Bounds on BeLiH⁶⁺ (line, R = 1.5 bohr) carried over from other molecules

Two electrons move in the continuum around fixed nuclei: Be, Li and H lie on a line in that order, with spacing R, where R = 1.5. In atomic units Ĥ = h₁ + h₂ + 1/r₁₂, with h = −∇²/2 − 4/r_Be − 3/r_Li − 1/r_H. Energies omit the nuclear repulsion, 3/1.5 + 12/1.5 + 4/3 ≈ 11.333. The point group is C∞v, of whose rotations about the z axis only multiples of 45° are used to sort the states. How well do certified results for other charges and sizes bound the energy E of its lowest singlet and triplet, with no new integral?

Bounds are rounded outwards (lower ones down, upper ones up), with L/κ and its weighted sum rounded down. Percentages come from the printed numbers.

Let another molecule have the certified lower bound L, and fit on some of these centres when enlarged κ times. Scaling gives κT − ΣZ/r + 1/r₁₂ ≥ L/κ with its charges Z, where T is the kinetic energy. From a library of solved molecules of comparable charge and size, a linear program picks some, with weights w that use no more repulsion than Ĥ has (Σw ≤ 1), and leave a share t = 1 − Σwκ ≥ 0 of T. If charges totalling z are still missing, they and tT are bounded like a hydrogenic atom, which costs z²/t for singlets and 5z²/(8t) for triplets. Then E is at least Σ wL/κ less that cost. Each row names a molecule, its charges and the centres that it is put on, and κ is the first two centres' distance here over that in the molecule (rounded up if irrational).

singlets of diatomics | L | κ | Z at Be | Z at Li | Z at H | L/κ | w
Li₂⁴⁺ (3, 3) on Be, Li | −11.539 | 1.5/2 = 0.75 | 3 | 3 | 0 | −15.386 | 26/45
B₂⁸⁺ (5, 5) on Be, Li | −32.327 | 1.5/1.25 = 1.2 | 5 | 5 | 0 | −26.940 | 1/15
B₂⁸⁺ (5, 5) on Be, H | −29.508 | 3/2 = 1.5 | 5 | 0 | 5 | −19.672 | 0.2
C₂¹⁰⁺ (6, 6) on Be, Li | −44.857 | 1.5/1.25 = 1.2 | 6 | 6 | 0 | −37.381 | 7/45
weighted sum |  | 1 | 4 | 3 | 1 | −20.4350 | 1

No charge is missing, so E ≥ −20.4350.

singlets of up to three centres | L | κ | Z at Be | Z at Li | Z at H | L/κ | w
LiHeH⁴⁺ (3, 2, 1) on Be, Li, H | −9.850 | 1.5/2 = 0.75 | 3 | 2 | 1 | −13.134 | 0.4
BeLiHe⁷⁺ (4, 3, 2) on Be, Li, H | −19.174 | 1.5/1.5 = 1 | 4 | 3 | 2 | −19.174 | 0.3
BeLi⁵⁺ (4, 3) on Be, Li | −18.705 | 1.5/1.25 = 1.2 | 4 | 3 | 0 | −15.588 | 1/6
NC¹¹⁺ (7, 6) on Be, Li | −56.939 | 1.5/1 = 1.5 | 7 | 6 | 0 | −37.960 | 2/15
weighted sum |  | 1 | 4 | 3 | 1 | −18.6652 | 1

No charge is missing, so E ≥ −18.6652. From above, the library's best singlet trial function for this shape, that of BeLiHe⁷⁺ (4, 3, 2) on Be, Li, H, with κ = 1, has T ≤ 12.801, 1/r₁₂ ≤ 1.881 and Σ1/r ≥ 6.762 at Be, 1.780 at Li and 0.731 at H, so E ≤ 12.801 + (1.881 − 4·6.762 − 3·1.780 − 0.731) ≤ −18.437.

triplets of diatomics | L | κ | Z at Be | Z at Li | Z at H | L/κ | w
Li₂⁴⁺ (3, 3) on Be, Li | −11.508 | 1.5/2 = 0.75 | 3 | 3 | 0 | −15.344 | 26/45
B₂⁸⁺ (5, 5) on Be, Li | −32.235 | 1.5/1.25 = 1.2 | 5 | 5 | 0 | −26.863 | 1/15
B₂⁸⁺ (5, 5) on Be, H | −29.508 | 3/2 = 1.5 | 5 | 0 | 5 | −19.672 | 0.2
C₂¹⁰⁺ (6, 6) on Be, Li | −44.837 | 1.5/1.25 = 1.2 | 6 | 6 | 0 | −37.365 | 7/45
weighted sum |  | 1 | 4 | 3 | 1 | −20.4031 | 1

No charge is missing, so E ≥ −20.4031.

triplets of up to three centres | L | κ | Z at Be | Z at Li | Z at H | L/κ | w
LiHeH⁴⁺ (3, 2, 1) on Be, Li, H | −9.237 | 1.5/2 = 0.75 | 3 | 2 | 1 | −12.316 | 1/3
BeLiHe⁷⁺ (4, 3, 2) on Be, Li, H | −18.494 | 1.5/1.5 = 1 | 4 | 3 | 2 | −18.494 | 1/3
BLi⁶⁺ (5, 3) on Be, Li | −21.731 | 1.5/1.5 = 1 | 5 | 3 | 0 | −21.731 | 1/6
B₂⁸⁺ (5, 5) on Be, Li | −34.001 | 1.5/1 = 1.5 | 5 | 5 | 0 | −22.668 | 1/6
weighted sum |  | 1 | 4 | 3 | 1 | −17.6699 | 1

No charge is missing, so E ≥ −17.6699. From above, the library's best triplet trial function for this shape, that of BeLiHe⁷⁺ (4, 3, 2) on Be, Li, H, with κ = 1, has T ≤ 12.651, 1/r₁₂ ≤ 0.676 and Σ1/r ≥ 4.682 at Be, 3.690 at Li and 1.009 at H, so E ≤ 12.651 + (0.676 − 4·4.682 − 3·3.690 − 1.009) ≤ −17.480.

Solving this system directly shows the losses. In brackets is each bound's distance from the direct upper bound, relative to the ionization energy (the ion's ground energy, from a separate trial function, less this level's upper bound: −10.360 + 18.456 = 8.096 for ¹Σ⁺, −10.360 + 17.495 = 7.135 for ³Σ⁺):

spin | direct enclosure | direct, without electron repulsion | carried lower bounds | carried upper bound
singlet | [−18.4570779, −18.4569875] | −20.726 (28%) | −20.4350 (24%), −18.6652 (2.6%) | −18.437 (0.25%)
triplet | [−17.4953061, −17.4952822] | −18.195 (9.8%) | −20.4031 (41%), −17.6699 (2.4%) | −17.480 (0.21%)

The carried bounds alone put the triplet at least 0.7671 above the singlet.